Certified correlations of the spin-(½, 1, ½) Heisenberg three-leg ladder

Each cell n ∈ ℤ has spins aₙ, bₙ and cₙ of lengths ½, 1 and ½ (ħ = 1), and

H = Σₙ [aₙ·aₙ₊₁ + bₙ·bₙ₊₁ + cₙ·cₙ₊₁ + 0.75 (aₙ·bₙ + bₙ·cₙ)].

Bound the mean of O = aₙ·aₙ₊₁, averaged over n, in every ground state, and then other correlations.

Bounds, including those on probabilities, are rounded outwards (lower ones down, upper ones up). Widths and probabilities come from the printed bounds.

The spectrum of O runs from −0.75 to 0.25. A matrix-product state of bond dimension χ = 48 has energy at most U = −2.9064 per cell. A ground state of H is a trial state for H + tΣₙO, so if that operator's energy is at least L(t), then t⟨O⟩ ≥ L(t) − U.

For t = −1, that operator is the sum of the translates of

K = 0.5 b₁·b₂ + 0.5 b₂·b₃ + c₁·c₂ + 0.7 a₂·b₂ + 0.05 a₃·b₃ + 0.2 b₁·c₁ + 0.55 b₂·c₂.

The lowest sectors of K begin at −2.358 for total spin 0, −2.8604 for 1 and −2.802 for 2. So ⟨O⟩ ≤ (−2.861 + 2.9064)/(−1) ≤ −0.045.

Averaged over translations, any state's density matrix on the consecutive sites b₁, c₁, a₂, b₂, c₂, a₃, b₃, c₃, a₄ (written b₁…a₄) has equal marginals on its first and last six spins. Minimizing the energy over all such matrices, at round values of t picked with hindsight from the optimization below, gives:

t | L(t) | ⟨O⟩
−2 | −2.643 | ≤ −0.131
−1 | −2.688 | ≤ −0.218
−0.5 | −2.864 | ≤ −0.084
5 | −5.391 | ≥ −0.497
10 | −7.856 | ≥ −0.495
20 | −12.833 | ≥ −0.497

With t optimized for each side, and shown rounded, the interval closes as follows. Each row rests on separate certificates, which are not printed. At infinite t, H drops out, which leaves a bound on O alone, such as an end of its spectrum. Widths are fractions of the operator's spectral range.

best cluster tried of each length, by L(0) | L(0) | best t (lower, upper) | ⟨O⟩ | width | time
a₁…c₂ | −3.813 | ∞, −1.33 | −0.75 to 0.119 | 87% | 0.1 s
b₁…b₃ | −3.340 | ∞, −1.365 | −0.75 to −0.098 | 65% | 0.1 s
a₁…b₃ | −3.216 | ∞, −1.445 | −0.501 to −0.116 | 39% | 0.3 s
b₁…a₄ | −3.058 | 8.8, −1.369 | −0.495 to −0.241 | 25% | 0.7 s

Without any U, b₁…a₄ allows −0.501 to 0.25; with U = −2.24999 (χ = 1), −0.501 to 0.197; with U = −2.619 (χ = 2), −0.501 to −0.036; with U = −2.74 (χ = 4), −0.501 to −0.121; with U = −2.868 (χ = 8), −0.499 to −0.213.

The same method bounds other means. The last two columns, from the density matrix that gives L(0) and from the trial state, are uncertified.

operator | spectral range | proved on b₁…a₄ | width | at L(0) | trial state
aₙ·aₙ₊₁ | 1 | −0.495 to −0.241 | 25% | −0.405 | −0.373
bₙ·bₙ₊₁ | 3 | −1.461 to −1.084 | 13% | −1.334 | −1.242
aₙ·bₙ | 1.5 | −0.882 to −0.150 | 49% | −0.610 | −0.612
cₙ·aₙ₊₁ | 1 | −0.417 to 0.045 | 46% | −0.196 | −0.197
aₙ·cₙ | 1 | −0.042 to 0.25 | 29% | 0.186 | 0.201
bₙ·aₙ₊₁ | 1.5 | 0.099 to 0.5 | 27% | 0.437 | 0.431
aₙ·bₙ₊₁ | 1.5 | 0.079 to 0.5 | 28% | 0.473 | 0.430
cₙ·aₙ₊₂ | 1 | −0.094 to 0.25 | 34% | 0.188 | 0.164
bₙ·aₙ₊₂ | 1.5 | −0.706 to −0.005 | 47% | −0.434 | −0.365

These averages over n have consequences. The spins bₙ and bₙ₊₁ are entangled for at least some n, as −1.084 < −1, the limit for separable states. The spins aₙ and bₙ add up to ½ with mean probability 43.3 to 92.2%. The signs of ⟨cₙ·aₙ₊₁⟩, ⟨aₙ·cₙ⟩ and ⟨cₙ·aₙ₊₂⟩ stay open.